Sturmian bounds for H₁₇¹⁶⁺ as a centred octagonal prism

Nucleus 1 (charge 1) is at (0,0,0); nuclei 2–9 (charge 1) are at height z = 1.2, 1.56 from the z axis, at azimuths 0°, 45°, …, 315°; nuclei 10–17 (charge 1) are at height z = −1.2, 1.56 from the z axis, at azimuths 0°, 45°, …, 315°. They are held fixed. An electron in ℝ³, at distances r₁, …, r₁₇ from them, has H = −½Δ − 1/r₁ − … − 1/r₁₇ in atomic units. We enclose its ground energy E.

Bounds are rounded outwards (lower ones down, upper ones up), and the ratios Mv/v up for E's lower bound and down for its upper one. Gaps and percentages of −E come from the printed bounds.

The point group D₈h makes the sites within {2–17} equivalent. The table gives the distances Rᵢⱼ, the potential of the other charges Zⱼ, and ⟨H⟩ (rounded up) in each nucleus's own 1s orbital. Distances, overlaps and matrices are shown rounded, but used unrounded.
site | to 1 | to 2–17 | Σ Zⱼ/Rᵢⱼ | 1s energy
1 | – | 1.97 (×16) | 8.13 | −8.15
2 | 1.97 | 1.19 (×2), 2.21 (×2), 2.4, 2.68 (×2), 2.88 (×2), 3.12, 3.26 (×2), 3.75 (×2), 3.94 | 6.67 | −6.72
Site 1 gives E ≤ −8.15, and merging all 17 units of charge gives E ≥ −144.5.

In the inner product of −½Δ + k²/2, k/rᵢ = Σₙ Pᵢₙ/n, where Pᵢₙ projects on the n² Sturmians of shell n about site i (hydrogen orbitals, all with exponent k). So H ≥ −k²/2 exactly when K = Σ ZᵢPᵢₙ/n is at most k (Birman–Schwinger). Past shell N, replacing 1/n by 1/(N+1) raises K and gives a lower bound on E, while replacing it by 0 gives an upper bound. As Σₙ Pᵢₙ = 1, either leaves a finite matrix.

For N = 1, K ≤ 8.5 + ½Σ ZᵢPᵢ₁, and that sum's nonzero eigenvalues are those of Mᵢⱼ = S(Rᵢⱼ)Zⱼ, with the overlap S(R) = (1+kR)e^(−kR). For a positive v, the top one lies between the least and greatest (Mv)ᵢ/vᵢ (Collatz–Wielandt). At k = 9.1, S(1.19) = 0.00023 and the rest are under 0.0005. With v = 1 the greatest ratio is 1.001. So K ≤ 8.5 + 1.001/2 ≤ 9.1, and E ≥ −41.405.
For the upper bound, K ≥ Σ ZᵢPᵢ₁. At k = 2, S(1.19) = 0.311, S(1.97) = 0.096, S(2.21) = 0.066, S(2.4) = 0.048, S(2.68) = 0.030, S(2.88) = 0.021, S(3.12) = 0.014, S(3.26) = 0.011, S(3.75) = 0.0047 and S(3.94) = 0.0034. Here are M, with its columns summed over equivalent sites, and a v:
M | 1 | 2–17 | v | Mv/v
1 | 1 | 1.542 | 1 | 2.541
2 | 0.096 | 1.952 | 1 | 2.048
So K reaches 2.048 ≥ 2, and E ≤ −2.

More shells, with k tuned, give these bounds in interval arithmetic. Only functions invariant under D₈h are needed, as the ground state is positive.
N | functions | tail 17/(N+1) | lower | upper | gap/(−E) | time
1 | 2 | 17/2 | −40.6 | −2.0 | 452% | 20 ms
2 | 6 | 17/3 | −20.1 | −3.3 | 197% | 20 ms
3 | 14 | 17/4 | −12.8 | −4.6 | 96% | 20 ms
4 | 26 | 17/5 | −9.78 | −5.99 | 44% | 20 ms
6 | 68 | 17/7 | −8.62 | −8.05 | 6.7% | 20 ms
8 | 140 | 17/9 | −8.560 | −8.507 | 0.62% | 40 ms
12 | 412 | 17/13 | −8.5477 | −8.5396 | 0.095% | 0.3 s
16 | 908 | 1 | −8.5460 | −8.5426 | 0.040% | 1.8 s
20 | 1698 | 17/21 | −8.5453 | −8.5435 | 0.021% | 5.8 s
From N = 12 to 20 the gap falls like N^−2.9. The upper bound passes site 1's −8.15 by N = 8. An uncertified Ritz calculation in 510 Gaussians gives −8.5438.

A cut only misprices the weight beyond it. Here, uncertified, are the N = 20 trial state's weights ⟨Pᵢₙ⟩ in percent, the Gaussians' ⟨1/rᵢ⟩ = −∂E/∂Zᵢ, and the same derivative of the N = 2 lower bound.
site | n=1 | 2 | 3 | 4 | 5 | 6 | 7 | n>7 | ⟨1/rᵢ⟩ | at N=2
1 | 24.3 | 34.6 | 24.8 | 11.8 | 3.6 | 0.6 | 0.1 | 0.2 | 1.22 | 2.10
2 | 0.9 | 3.6 | 10.2 | 20.4 | 27.6 | 23.1 | 10.2 | 4.0 | 0.509 | 2.36
So ⟨−½Δ⟩ ≈ −8.544 + 1.22 + 16×0.509 ≈ 0.82. Cutting only some sites from 12 shells to 2 drops the lower bound from −8.548 to −20.06 for {2–17} (135% of −E) and −8.591 for {1} (0.50%).

Taking one nucleus away, with the others fixed, releases its repulsion less the rise in E:
removed | N | new E | repulsion lost | net energy released
1 | 16 | [−7.5482, −7.5442] | [8.1294, 8.1295] | [7.1283, 7.1342]
2 | 6 | [−8.14, −7.68] | [6.6676, 6.6677] | [5.80, 6.27]
Losing nucleus 1 provably releases most among these.